A two-dimensional donor with Rashba coupling, in a Zeeman field

In effective atomic units, H = ½p² + 2(σ_xp_y − σ_yp_x) − ½σ_z − 1/r, with Pauli matrices σ. Enclose E, the lowest level with J_z = L_z + σ_z/2 = −3/2, in the 2D continuum.

Bounds, including intermediate ones, are rounded outwards (lower ones down, upper ones up), and each ε up to which W ≥ 0 is proved is rounded down. Gaps and percentages come from the printed numbers.

Without the attraction, H₀ has the lowest band ½p² − √((2p_y)² + (2p_x)² + 0.5²). At its minimum the spin makes an angle with the field whose cosine is 0.125, and the energy is E₀ = −2²/2 − 0.5²/8 = −65/32.

Absorbing the coupling into a matrix gauge field costs at most (4 + 4)/2, so the diamagnetic inequality gives E ≥ −2 − 4 − 0.5 = −6.5. Giving 0.125p² to the attraction puts its lowest level in this sector, n = 3/2, at −(2/9)/0.25. Then the band of H₀ − 0.125p² starts at −2²/1.5 − 0.75·0.5²/8 ≥ −2.6902. Together, E ≥ −3.5791. From above, the trial function r e^(−λr) with n, m, spin = 3/2, −1, ↓ has ⟨H⟩ = 0.5λ² − (2/3)λ + 0.5, and λ = 0.67 gives E ≤ 0.2778.

To prove E ≥ ε, show that H − ε has no negative eigenvalue. For a share t of the kinetic energy, write H − ε = [t(p² + λ²)/2 − 1/r] + W. The bracket is diagonal in the Sturmians, which are Coulomb functions with the common exponent λ and ⟨1/r⟩ = 1. Its entries are tλn − 1, with n = radial nodes + |m| + ½, so only the first few are negative. If W ≥ 0, then W ≥ WP(PWP)⁻¹PW for any projector P (Aronszajn), and with P on a few Sturmians that leaves a finite matrix. For one function φ, with w = ⟨s, Wφ⟩ on each Sturmian s, the determinant changes sign, so that one negative eigenvalue is lifted, if ⟨φ, Wφ⟩ + Σw²/(tλn − 1) < 0. Sturmians left out of a table have w = 0.

Take t = 0.204, λ = 2.5 and ε = −3.2. Then the band of H₀ − 0.102p² starts at −2²/1.592 − 0.796·0.5²/8 ≥ −2.53744. That is at least ε + tλ²/2 = −2.5625, so W ≥ 0. For the single Sturmian φ with n, m, spin = 3/2, −1, ↓,
  Wφ = [2.985/r + 0.075 + 2(σ_xp_y − σ_yp_x) − ½σ_z]φ.
The table has each operator's element between s and φ at λ = 1. By scaling, w is their sum with the weights 0.075/2.5 = 0.03, 2 and −0.5/2.5 = −0.2, plus 2.985 for s = φ.
s (n, m, spin) | overlap | σ_xp_y − σ_yp_x | σ_z | w | tλn − 1 | w²/(tλn − 1)
3/2, −1, ↓ | 3/2 | 0 | −3/2 | 3.3300 | −0.235 | −47.187
5/2, −1, ↓ | −√3/2 | 0 | √3/2 | −0.19919 | 0.275 | 0.14428
5/2, −2, ↑ | 0 | −√3 | 0 | −3.4641 | 0.275 | 43.636
The last column and ⟨φ, Wφ⟩ = 3.3300 add up to −0.077 < 0. That lifts the bracket's only negative entry, so E ≥ −3.2.

A mixture φ = Σ c·s does better, at t = 0.14, λ = 3 and ε = −3.024. Then the band of H₀ − 0.07p² starts at −2²/1.72 − 0.86·0.5²/8 ≥ −2.35246. That covers ε + tλ²/2 = −2.394. With ⟨X⟩ for ⟨s, Xφ⟩ at λ = 3,
  w = ⟨s, Wφ⟩ = 2.58·n·c − 1.476⟨1⟩ + 2⟨σ_xp_y − σ_yp_x⟩ − 0.5⟨σ_z⟩.
s (n, m, spin) | c | ⟨1⟩ | ⟨σ_xp_y − σ_yp_x⟩ | ⟨σ_z⟩ | w | tλn − 1 | w²/(tλn − 1)
3/2, −1, ↓ | 20 | 10.866 | −25.981 | −10.866 | 14.833 | −0.37 | −594.64
5/2, −1, ↓ | −3 | −7.3307 | 6.7082 | 7.3307 | 1.2212 | 0.05 | 29.827
5/2, −2, ↑ | 15 | 13.6180 | −36.0552 | 13.6180 | −2.2696 | 0.05 | 103.02
7/2, −1, ↓ | −2 | −0.919120 | 10.6066 | 0.919120 | 4.0503 | 0.47 | 34.904
7/2, −2, ↑ | −3 | −9.0902 | 6.7082 | −9.0902 | 4.2886 | 0.47 | 39.132
9/2, −1, ↓ | 0 | 1.2910 | −3.6742 | −1.2910 | −8.6084 | 0.89 | 83.264
9/2, −2, ↑ | 0 | 1.73205 | 5.47723 | 1.73205 | 7.5319 | 0.89 | 63.741
Here Σ cw = 238.0 and the last column sums to −240.8. Their total is negative, so E ≥ −3.024.

Now P takes all Sturmians with n ≤ N. The upper bound is Rayleigh–Ritz's in the same shells, with its own λ, and both are checked in interval arithmetic.
N | functions | λ | t | lower | upper | gap/binding | seconds, given λ
3/2 | 1 | 2.5 | 0.204 | −3.20 | 0.3 | 3.8 | 0.01
5/2 | 3 | 2.4 | 0.193 | −3.08 | −2.70 | 0.42 | 0.01
7/2 | 5 | 2.4 | 0.18 | −2.990 | −2.842 | 0.16 | 0.009
11/2 | 9 | 2.4 | 0.173 | −2.9476 | −2.928 | 0.022 | 0.01
15/2 | 13 | 2.4 | 0.172 | −2.94150 | −2.9392 | 0.0025 | 0.01
21/2 | 19 | 2.4 | 0.172 | −2.940741 | −2.940670 | 7.8e-5 | 0.01
29/2 | 27 | 2.4 | 0.172 | −2.94071190 | −2.94071121 | 7.6e-7 | 0.01
The binding energy obeys 0.90946121 ≤ E₀ − E ≤ 0.90946190, and relative gaps use its lower end. The earlier lower bounds fall short of the best upper one by 391% (diamagnetic inequality), 70% (shared kinetic energy), 29% (one-function projection) and 9.2% (mixture).

Perturbation theory from −2/9 adds 0.5 at first order, and −8 (|m| = 2) at second order. Its total, −7.72, is below the best lower bound by 526% of the binding energy.

At N = 21/2 and λ = 2.4, a small t leaves more Sturmians with tλn < 1, and a large t makes W ≥ 0 fail sooner:
t | 1/(tλ) | W ≥ 0 is proved up to ε = | lower
0.02 | 20.8 | −2.1291 | none found
0.04 | 10.4 | −2.2286 | −2.9484
0.09 | 4.63 | −2.4855 | −2.94095
0.172 | 2.42 | −2.9367 | −2.940741
0.34 | 1.23 | −4.0302 | −4.04

The best Ritz function's moments (uncertified), with the first trial's in brackets, are ⟨1/r⟩ ≈ 1.17 (0.447), ⟨r⟩ ≈ 1.07 (2.99), ⟨σ_xp_y − σ_yp_x⟩ ≈ −2.33 (0) and ⟨σ_z⟩ ≈ 0.0579 (−1.00). The weights of abs(m) = 1 and 2 are 0.4711 and 0.5289.

Varying the Zeeman field:
Zeeman field | E₀ | binding at least | at most
0 | −2 | 0.94034 | 0.94041
0.25 | −257/128 | 0.92554 | 0.92562
0.5 | −65/32 | 0.90946 | 0.90947
1 | −2.125 | 0.87321 | 0.87329
2 | −2.5 | 0.78329 | 0.78333

The sector's lowest level of H + gσ_z is concave in g, and its slope is the mean ⟨σ_z⟩. So the chords between lower bounds at ±g and E ≤ −2.94071121 enclose that mean.
g | lower at g | lower at −g | mean ≥ | ≤
0.1 | −2.93607041 | −2.94764404 | 0.046 | 0.070
0.01 | −2.94014472 | −2.94130207 | 0.0566 | 0.0591
0.002 | −2.94059667 | −2.94082814 | 0.0572 | 0.0585